21 free fermions in a floor plan of eight rectangles

· · A B
C D E ·
F G H ·

The lettered columns are 1, 1, 1 and 3 wide, and the rows, from the top, 1, 2 and 1 high. Spinless fermions fill the lowest 21 levels λₙ of the continuum −∇² in their union, which has hard walls. Bound each level and the total energy. Which particle numbers close a shell?

Bounds, including those on the gaps between levels, are rounded outwards (lower ones down, upper ones up). Gaps and percentages come from the printed bounds.

With area 13, the Li–Yau bound on the sum is 2π×21²/13 ≥ 213.1. Cutting the region into rectangles, and freeing each side that isn't entirely wall, lowers every level. A rectangle's levels are π² times the sum of (half-waves/length)² along x and y:

piece | size | hard on | levels/π²
A | 1×1 | left, top | (1/2)² + (1/2)² = 1/2; too high: (1/2)² + (3/2)² = 5/2
B | 3×1 | right, bottom, top | (1/6)² + 1 = 37/36; (1/2)² + 1 = 5/4; (5/6)² + 1 = 61/36; (7/6)² + 1 = 85/36; too high: (3/2)² + 1 = 13/4
CDEFGH | 3×3 | left, right, bottom | (1/3)² + (1/6)² = 5/36; (1/3)² + (1/2)² = 13/36; (2/3)² + (1/6)² = 17/36; (2/3)² + (1/2)² = 25/36; (1/3)² + (5/6)² = 29/36; 1 + (1/6)² = 37/36; (2/3)² + (5/6)² = 41/36; 1 + (1/2)² = 5/4; (1/3)² + (7/6)² = 53/36; 1 + (5/6)² = 61/36; (2/3)² + (7/6)² = 65/36; (4/3)² + (1/6)² = 65/36; (4/3)² + (1/2)² = 73/36; (1/3)² + (3/2)² = 85/36; 1 + (7/6)² = 85/36; (4/3)² + (5/6)² = 89/36; too high: (2/3)² + (3/2)² = 97/36

Hard partitions raise every level:

piece | size | levels/π²
AB | 4×1 | (1/4)² + 1 = 17/16; (1/2)² + 1 = 5/4; (3/4)² + 1 = 25/16; 1 + 1 = 2; (5/4)² + 1 = 41/16; too high: (3/2)² + 1 = 13/4
CDEFGH | 3×3 | (1/3)² + (1/3)² = 2/9; (1/3)² + (2/3)² = 5/9; (2/3)² + (1/3)² = 5/9; (2/3)² + (2/3)² = 8/9; (1/3)² + 1 = 10/9; 1 + (1/3)² = 10/9; (2/3)² + 1 = 13/9; 1 + (2/3)² = 13/9; (1/3)² + (4/3)² = 17/9; (4/3)² + (1/3)² = 17/9; 1 + 1 = 2; (2/3)² + (4/3)² = 20/9; (4/3)² + (2/3)² = 20/9; 1 + (4/3)² = 25/9; (4/3)² + 1 = 25/9; (1/3)² + (5/3)² = 26/9; (5/3)² + (1/3)² = 26/9; too high: (2/3)² + (5/3)² = 29/9

Crouzeix–Raviart levels μₙ on triangles of diameter at most h give 1/λₙ ≤ 1/μₙ + (0.1893h)² (Liu). This proves λ₂₃ ≥ 29.3, which lets the Lehmann–Goerisch method turn 22 piecewise polynomial Ritz functions into lower bounds. Level by level, there are four lower bounds and two upper ones:

n | ≥ cut | ≥ enclosing 6×4 box | ≥ Liu | ≥ Lehmann | ≤ Ritz | ≤ partitioned
1 | 1.37 | 0.89 | 2.16 | 2.1702 | 2.1703 | 2.20
2 | 3.56 | 1.71 | 5.25 | 5.2841 | 5.2842 | 5.49
3 | 4.66 | 2.74 | 5.46 | 5.4826 | 5.4827 | 5.49
4 | 4.93 | 3.08 | 8.10 | 8.1724 | 8.1725 | 8.78
5 | 6.85 | 3.56 | 9.49 | 9.5841 | 9.5842 | 10.49
6 | 7.95 | 4.93 | 10.62 | 10.6979 | 10.6980 | 10.97
7 | 10.14 | 5.00 | 10.88 | 10.9601 | 10.9602 | 10.97
8 | 10.14 | 5.82 | 11.35 | 11.4466 | 11.4467 | 12.34
9 | 11.24 | 6.64 | 13.26 | 13.3716 | 13.3717 | 14.26
10 | 12.33 | 6.85 | 14.13 | 14.2453 | 14.2454 | 14.26
11 | 12.33 | 7.47 | 14.65 | 14.7828 | 14.7829 | 15.43
12 | 14.53 | 8.01 | 17.44 | 17.6417 | 17.6418 | 18.65
13 | 16.72 | 9.32 | 18.39 | 18.6180 | 18.6181 | 18.65
14 | 16.72 | 9.93 | 18.69 | 18.9108 | 18.9109 | 19.74
15 | 17.82 | 10.14 | 19.53 | 19.7391 | 19.7393 | 19.74
16 | 17.82 | 10.48 | 20.99 | 21.2608 | 21.2610 | 21.94
17 | 20.01 | 10.96 | 21.57 | 21.8595 | 21.8600 | 21.94
18 | 23.30 | 12.33 | 23.86 | 24.1983 | 24.1988 | 25.30
19 | 23.30 | 12.33 | 25.78 | 26.1699 | 26.1707 | 27.42
20 | 23.30 | 12.40 | 26.89 | 27.3070 | 27.3143 | 27.42
21 | 24.39 | 14.05 | 27.55 | 28.0528 | 28.0557 | 28.52

Below, bracketing sums the cut and partitioned columns, and the finer Liu row and the last row sum theirs. The other rows are separate runs. Rows with a polynomial degree use Lehmann–Goerisch and Ritz, on meshes that are plain or graded towards the re-entrant corners. Liu's totals are compared with the last upper bound.

method | size | total ≥ | total ≤ | gap/upper | time
bracketing | 3 and 2 pieces | 283 | 340 | 17% | –
Liu, h = 0.45 | 660 edges | 279.4 | – | 15% | 0.1 s
Liu, h = 0.11 | 10992 edges | 326.0 | – | 1.2% | 2.0 s
degree 2 | 197 functions | no bound, as Ritz value 22 is 29.93 | 343.7 | – | 10 ms
degree 3 | 469 functions | 321.8 | 330.9 | 2.8% | 40 ms
degree 3, graded | 709 functions | 323.1 | 330.6 | 2.3% | 70 ms
degree 5, graded | 2721 functions | 329.955 | 329.970 | 0.0045% | 0.2 s

With λ₂₂ ≥ 28.4662, the lower bounds' mean spacing is 1.25. The widest proved gaps follow one particle (at least 3.11, or 2.5 spacings), eleven particles (at least 2.85, or 2.3 spacings) and three particles (at least 2.68, or 2.1 spacings). Even the narrowest, after two particles, is at least 0.19, so all 21 levels are simple.